Sturmian bounds for Li₂H₄⁹⁺ as a piece of the body-centred cubic lattice

Nuclei 1–6, of charges 1, 3, 3, 1, 1, 1, are fixed at (0,0,0), (0,2,2), (1,1,1), (1,1,3), (2,2,2) and (3,3,3), in units of 0.6/√3. An electron in ℝ³, at distances r₁, …, r₆ from them, has H = −½Δ − 1/r₁ − 3/r₂ − 3/r₃ − 1/r₄ − 1/r₅ − 1/r₆ in atomic units. We enclose its ground energy E.

Bounds are rounded outwards (lower ones down, upper ones up), and the ratios Mv/v up for E's lower bound and down for its upper one. Gaps and percentages of −E come from the printed bounds.

The point group is C₁, and no two sites are equivalent. The table gives the distances Rᵢⱼ, the potential of the other charges Zⱼ, and ⟨H⟩ (rounded up) in each nucleus's own 1s orbital. Distances, overlaps and matrices are shown rounded, but used unrounded.
site | to 1 | to 2 | to 3 | to 4 | to 5 | to 6 | Σ Zⱼ/Rᵢⱼ | 1s energy
1 | 0 | 0.980 | 0.6 | 1.15 | 1.2 | 1.8 | 10.3 | −7.16
2 | 0.980 | 0 | 0.6 | 0.6 | 0.693 | 1.15 | 10.0 | −13.9
3 | 0.6 | 0.6 | 0 | 0.693 | 0.6 | 1.2 | 10.6 | −14.4
4 | 1.15 | 0.6 | 0.693 | 0 | 0.6 | 0.980 | 12.9 | −7.86
5 | 1.2 | 0.693 | 0.6 | 0.6 | 0 | 0.6 | 13.5 | −7.98
6 | 1.8 | 1.15 | 1.2 | 0.980 | 0.6 | 0 | 8.35 | −6.66
Site 3 gives E ≤ −14.4, and merging all 10 units of charge gives E ≥ −50.

In the inner product of −½Δ + k²/2, k/rᵢ = Σₙ Pᵢₙ/n, where Pᵢₙ projects on the n² Sturmians of shell n about site i (hydrogen orbitals, all with exponent k). So H ≥ −k²/2 exactly when K = Σ ZᵢPᵢₙ/n is at most k (Birman–Schwinger). Past shell N, replacing 1/n by 1/(N+1) raises K and gives a lower bound on E, while replacing it by 0 gives an upper bound. As Σₙ Pᵢₙ = 1, either leaves a finite matrix.

For N = 1, K ≤ 5 + ½Σ ZᵢPᵢ₁, and that sum's nonzero eigenvalues are those of Mᵢⱼ = S(Rᵢⱼ)Zⱼ, with the overlap S(R) = (1+kR)e^(−kR). For a positive v, the top one lies between the least and greatest (Mv)ᵢ/vᵢ (Collatz–Wielandt). At k = 6.7, S(0.6) = 0.090, S(0.693) = 0.054, S(0.980) = 0.011, S(1.15) = 0.0039, S(1.2) = 0.0029 and the rest are under 0.0005. Here are M and a v:
M | 1 | 2 | 3 | 4 | 5 | 6 | v | Mv/v
1 | 1 | 0.032 | 0.270 | 0.004 | 0.003 | <0.001 | 1 | 1.612
2 | 0.011 | 3 | 0.270 | 0.090 | 0.054 | 0.004 | 2 | 3.350
3 | 0.090 | 0.270 | 3 | 0.054 | 0.090 | 0.003 | 2 | 3.390
4 | 0.004 | 0.270 | 0.163 | 1 | 0.090 | 0.011 | 1 | 1.972
5 | 0.003 | 0.163 | 0.270 | 0.090 | 1 | 0.090 | 1 | 2.051
6 | <0.001 | 0.012 | 0.009 | 0.011 | 0.090 | 1 | 1 | 1.143
So K ≤ 5 + 3.390/2 ≤ 6.7, and E ≥ −22.445.
For the upper bound, K ≥ Σ ZᵢPᵢ₁. At k = 4.1, S(0.6) = 0.296, S(0.693) = 0.224, S(0.980) = 0.090, S(1.15) = 0.051, S(1.2) = 0.043 and S(1.8) = 0.0052. Here are M and a v:
M | 1 | 2 | 3 | 4 | 5 | 6 | v | Mv/v
1 | 1 | 0.271 | 0.887 | 0.051 | 0.043 | 0.005 | 3 | 4.215
2 | 0.090 | 3 | 0.887 | 0.296 | 0.224 | 0.051 | 8 | 4.187
3 | 0.296 | 0.887 | 3 | 0.224 | 0.296 | 0.043 | 8 | 4.263
4 | 0.051 | 0.887 | 0.673 | 1 | 0.296 | 0.090 | 4 | 4.475
5 | 0.043 | 0.673 | 0.887 | 0.296 | 1 | 0.296 | 4 | 4.521
6 | 0.005 | 0.154 | 0.130 | 0.090 | 0.296 | 1 | 1 | 4.829
So K reaches 4.187 ≥ 4.1, and E ≤ −8.405.

More shells, with k tuned, give these bounds in interval arithmetic.
N | functions | tail 10/(N+1) | lower | upper | gap/(−E) | time
1 | 6 | 5 | −22.2 | −8.7 | 85% | 40 ms
2 | 30 | 10/3 | −17.3 | −12.6 | 30% | 30 ms
3 | 84 | 5/2 | −16.4 | −14.7 | 11% | 40 ms
4 | 180 | 2 | −16.15 | −15.45 | 4.4% | 80 ms
6 | 546 | 10/7 | −16.02 | −15.84 | 1.1% | 0.2 s
8 | 1224 | 10/9 | −15.987 | −15.907 | 0.50% | 1.6 s
9 | 1710 | 1 | −15.979 | −15.920 | 0.37% | 3.4 s
From N = 6 to 9 the gap falls like N^−2.8. The upper bound passes site 3's −14.4 by N = 3. An uncertified Ritz calculation in 312 Gaussians gives −15.957.

A cut only misprices the weight beyond it. Here, uncertified, are the N = 9 trial state's weights ⟨Pᵢₙ⟩ in percent, the Gaussians' ⟨1/rᵢ⟩ = −∂E/∂Zᵢ, and the same derivative of the N = 2 lower bound.
site | n=1 | 2 | 3 | 4 | 5 | 6 | n>6 | ⟨1/rᵢ⟩ | at N=2
1 | 3.0 | 18.3 | 37.9 | 26.7 | 7.3 | 2.5 | 4.3 | 1.31 | 1.69
2 | 42.4 | 35.0 | 16.7 | 2.6 | 1.3 | 0.5 | 1.5 | 2.60 | 3.19
3 | 51.2 | 32.6 | 12.0 | 1.7 | 1.0 | 0.4 | 1.1 | 2.82 | 3.36
4 | 10.9 | 37.8 | 37.3 | 7.5 | 2.6 | 0.9 | 3.0 | 1.74 | 1.93
5 | 11.9 | 38.1 | 36.6 | 7.2 | 2.4 | 0.9 | 2.9 | 1.77 | 1.94
6 | 0.3 | 3.4 | 16.1 | 32.7 | 26.5 | 8.8 | 12.2 | 0.914 | 1.53
So ⟨−½Δ⟩ ≈ −15.96 + 1.31 + 3×2.60 + 3×2.82 + 1.74 + 1.77 + 0.914 ≈ 6.0. Cutting only some sites from 6 shells to 2 drops the lower bound from −16.02 to −16.45 for {6} (2.7% of −E), −16.22 for {1} (1.3%), −16.16 for {2} (0.88%), −16.13 for {3} (0.69%), −16.11 for {4} (0.57%) and −16.10 for {5} (0.50%).

Taking one nucleus away, with the others fixed, releases its repulsion less the rise in E:
removed | N | new E | repulsion lost | net energy released
1 | 8 | [−14.715, −14.645] | [10.321, 10.322] | [8.98, 9.12]
2 | 10 | [−10.032, −9.996] | [30.003, 30.004] | [24.020, 24.116]
3 | 8 | [−9.653, −9.587] | [31.830, 31.831] | [25.43, 25.57]
4 | 10 | [−14.300, −14.256] | [12.887, 12.888] | [11.16, 11.27]
5 | 8 | [−14.286, −14.207] | [13.496, 13.497] | [11.72, 11.87]
6 | 8 | [−15.074, −15.017] | [8.354, 8.355] | [7.39, 7.51]
Losing nucleus 3 provably releases most among these.